Moment hierarchy for the mixed-field Ising model on a modulated body-centred cubic lattice, J = (1, 0.5, 0.3, −0.3), g = 1, h = 0.8

Spins 1/2 with Pauli matrices X, Y, Z sit on an infinite body-centred cubic lattice with a periodic pattern of couplings. Its 3D cell has three sites (A1, A2, B), and A2(1,1,0) is A2 shifted by (1,1,0) cells. Each cell's twelve bonds form four symmetry classes:
class 1, J₁ = 1: A1–A2, A1–A2(1,1,0) (making chains)
class 2, J₂ = 0.5: A1–B, A1–B(1,1,0), A2–B(0,0,−1), A2–B(−1,−1,−1) (making one-dimensional strands)
class 3, J₃ = 0.3: A1–A1(1,0,0), A1–A1(0,1,0), A2–A2(1,0,0), A2–A2(0,1,0) (making sheets)
class 4, J₄ = −0.3: B–B(1,0,0), B–B(0,1,0) (making sheets)
H = Σ J ZᵢZⱼ − h Σ Xᵢ − g Σ Zᵢ counts each bond once, with g = 1 and h = 0.8. Bound the ground-state energy per site, e.

Bounds and proved ranges are rounded outwards (lower ends down, upper ends up). Gaps and percentages come from the printed numbers.

Let z₁, z₂, z₃, z₄ be the means of ⟨ZZ⟩ over each class, x(A), x(B) those of ⟨X⟩ over each letter's sites and m(A), m(B) those of ⟨Z⟩ over each letter's sites. Then e = (2/3)z₁ + (2/3)z₂ + 0.4 z₃ − 0.2 z₄ − (8/15)x(A) − (4/15)x(B) − (2/3)m(A) − (1/3)m(B). Squares give a first bound. Products are symmetrized, so that anticommuting strings cancel, and a string outside H is bounded by ±1.
Call A1 site 0 and A2, A2(1,1,0), B, B(1,1,0), A1(1,0,0), A1(−1,0,0), A1(0,1,0), A1(0,−1,0) sites 1 to 8, with T₁ = Z₀Z₁+Z₀Z₂, T₂ = Z₀Z₃+Z₀Z₄, T₃ = Z₀Z₅+Z₀Z₆+Z₀Z₇+Z₀Z₈, T₄ = X₀ and T₅ = Z₀. For V = −2.58 − 0.63 T₁ − 0.21 T₂ − 0.18 T₃ + T₄ + 0.55 T₅,
  0 ≤ V² = 6.6564 + 3.2508 T₁ + 1.0836 T₂ + 0.9288 T₃ − 5.16 T₄ − 2.838 T₅ + 0.3969 T₁² + 0.2646 T₁T₂ + 0.2268 T₁T₃ − 1.26 T₁T₄ − 0.693 T₁T₅ + 0.0441 T₂² + 0.0756 T₂T₃ − 0.42 T₂T₄ − 0.231 T₂T₅ + 0.0324 T₃² − 0.36 T₃T₄ − 0.198 T₃T₅ + T₄² + 1.1 T₄T₅ + 0.3025 T₅².
On average T₁ = 2z₁, T₂ = 2z₂, T₃ = 4z₃, T₄ = x(A), T₅ = m(A), T₁² ≤ 4, T₁T₂ ≤ 4, T₁T₃ ≤ 8, T₁T₄ = 0, T₁T₅ = 2m(A), T₂² ≤ 4, T₂T₃ ≤ 8, T₂T₄ = 0, T₂T₅ = 2m(B), T₃² ≤ 16, T₃T₄ = 0, T₃T₅ = 4m(A), T₄² = 1, T₄T₅ = 0 and T₅² = 1, so 6.5016 z₁ + 2.1672 z₂ + 3.7152 z₃ − 5.16 x(A) − 5.016 m(A) − 0.462 m(B) ≥ −13.7189.
Call B site 0 and A1, A2(0,0,1), A1(−1,−1,0), A2(1,1,1), B(1,0,0), B(−1,0,0), B(0,1,0), B(0,−1,0) sites 1 to 8, with T₁ = Z₀Z₁+Z₀Z₂+Z₀Z₃+Z₀Z₄, T₂ = Z₀Z₅+Z₀Z₆+Z₀Z₇+Z₀Z₈, T₃ = X₀ and T₄ = Z₀. For V = −2.77 − 0.44 T₁ + 0.17 T₂ + T₃ + 0.93 T₄,
  0 ≤ V² = 7.6729 + 2.4376 T₁ − 0.9418 T₂ − 5.54 T₃ − 5.1522 T₄ + 0.1936 T₁² − 0.1496 T₁T₂ − 0.88 T₁T₃ − 0.8184 T₁T₄ + 0.0289 T₂² + 0.34 T₂T₃ + 0.3162 T₂T₄ + T₃² + 1.86 T₃T₄ + 0.8649 T₄².
On average T₁ = 4z₂, T₂ = 4z₄, T₃ = x(B), T₄ = m(B), T₁² ≤ 16, T₁T₂ ≥ −16, T₁T₃ = 0, T₁T₄ = 4m(A), T₂² ≤ 16, T₂T₃ = 0, T₂T₄ = 4m(B), T₃² = 1, T₃T₄ = 0 and T₄² = 1, so 9.7504 z₂ − 3.7672 z₄ − 5.54 x(B) − 3.2736 m(A) − 3.8874 m(B) ≥ −15.4914.
Multiplying by 0.1025 and 0.04558 and adding gives e ≥ −2.11229 + R, with the remainder R = 0.00026 z₁ + 0.00011 z₂ + 0.0192 z₃ − 0.0283 z₄ − 0.00444 x(A) − 0.01416 x(B) − 0.00332 m(A) − 0.1088 m(B) (rounded away from zero). Since z₁ ≥ −1, z₂ ≥ −1, z₃ ≥ −1, z₄ ≤ 1, x(A) ≤ 1, x(B) ≤ 1, m(A) ≤ 1 and m(B) ≤ 1, R ≥ −0.17859. So e ≥ −2.2909.

Any state bounds e from above. These repeat a unit along the given cell vectors, perhaps with commuting or disjoint gates on top, so that interval arithmetic can evaluate them on the infinite lattice.
optimized unit | repeated by | e ≤
six unentangled spins | (1,1,0) (1,0,1) (1,−1,0) | −1.7805
six spins with 24 commuting gates exp(−iθSᶻSᶻ), one a bond, in local axes | (1,1,0) (1,0,1) (1,−1,0) | −1.7818
one 12-site cluster | (2,2,0) (1,2,1) (1,−1,0) | −1.7811
one 12-site cluster joined by three 4-site gates | (2,2,0) (1,2,1) (1,−1,0) | −1.7815

The matrix ⟨P†Q⟩ over any list of operators is positive semidefinite in every state. A ground state averaged over symmetries keeps its energy, so entries can be equated under translations and 8 point operations, and many vanish or coincide by spin symmetries and time reversal. Optimizing over the remaining entries, or moments, is a semidefinite program, whose dual certificate is verified in interval arithmetic. Lists are centred on A1 and B, with 1 included, and reach is the sum of an operator's sites' distances from the centre, in bonds. For example, with A1, A2, B, A1(1,0,0) as sites 0 to 3, the matrix's real part includes
P \ Q | Z₀ | Z₁ | Z₂ | Z₃ | iY₀
Z₀ | 1 | z₁ | z₂ | z₃ | x(A)
Z₁ | z₁ | 1 | ⟨Z₁Z₂⟩ | ⟨Z₁Z₃⟩ | 0
Z₂ | z₂ | ⟨Z₁Z₂⟩ | 1 | ⟨Z₂Z₃⟩ | 0
Z₃ | z₃ | ⟨Z₁Z₃⟩ | ⟨Z₂Z₃⟩ | 1 | 0
iY₀ | x(A) | 0 | 0 | 0 | 1

rung | operators added (how many at each centre) | moments | e ≥ | relative gap to −1.7818 | seconds
1 | X, Y, Z to reach 1 (27+27); H's own bond strings to reach 1 (8+8) | 127 | −1.8252 | 2.4% | <0.1
2 | H's own bond strings to reach 3 (64+64) | 540 | −1.8009 | 1.1% | 0.3
3 | other Pauli strings on bonds to reach 1 (64+64) | 1287 | −1.7844 | 0.15% | 1
4 | X, Y, Z to reach 2 (105+105) | 2594 | −1.7829 | 0.062% | 6

Starting from rung 3's −1.7844, each group of operators is either dropped or extended by one shell:
operators | e ≥ if dropped | next reach (how many) | moments | e ≥ if extended
X, Y, Z | −1.7873 | 2 (105+105) | 2594 | −1.7829
H's own bond strings | −1.7968 | not run | – | –
other Pauli strings on bonds | −1.8009 | not run | – | –
Dropping other Pauli strings on bonds costs most, 0.0165 or 635% of that rung's gap.

Rung 4 raises the −2.2909 worked out above to −1.7829, with a separate certificate that isn't printed. So −1.7829 ≤ e ≤ −1.7818. Diagonalizing 15 sites with periods (2,−1,0) (1,2,0) (1,0,1) gives an uncertified −1.3393, which the upper bound rules out for the infinite lattice. Minimizing and maximizing a mean under rung 3 and e ≤ −1.7818 bounds it too.
symmetry-averaged mean | rung 4, uncertified | best trial state | proved range
z₁ | −0.944 | −0.946 | −0.963 to −0.915
z₂ | −0.352 | −0.351 | −0.446 to −0.265
z₃ | −0.943 | −0.946 | not run
z₄ | 0.244 | 0.242 | not run
x(A) | 0.237 | 0.231 | not run
x(B) | 0.608 | 0.607 | not run
m(A) | 0.005 | 0.005 | not run
m(B) | 0.605 | 0.607 | 0.503 to 0.698
ZZ on A1–A2(1,0,0) (2 steps) | 0.943 | not run | 0.907 to 0.962
ZZ on A1–B(1,0,0) (2 steps) | 0.353 | not run | 0.262 to 0.447
ZZ on A1–A2(2,0,0) (3 steps) | −0.943 | not run | not run
ZZ on A1–A2(−1,−1,0) (3 steps) | −0.943 | not run | not run
ZZ on A1–A2(2,0,1) (4 steps) | 0.943 | not run | not run

At other values of g, rung 3 and a state with commuting gates, its repeating unit and angles chosen afresh for each row, give these bounds, beside some of the rung's uncertified means:
g | e ≥ | e ≤ | relative gap | m(A) | m(B) | ZZ on A1–A2(1,0,0)
0.25 | −1.6951 | −1.6924 | 0.16% | 0.001 | 0.12 | 0.95
0.5 | −1.7110 | −1.7082 | 0.16% | 0.002 | 0.26 | 0.95
0.75 | −1.7403 | −1.7375 | 0.16% | 0.003 | 0.43 | 0.94
1.25 | −1.8415 | −1.8393 | 0.12% | 0.01 | 0.73 | 0.93
1.5 | −1.9082 | −1.9062 | 0.10% | 0.01 | 0.82 | 0.93
2 | −2.0596 | −2.0575 | 0.10% | 0.03 | 0.91 | 0.91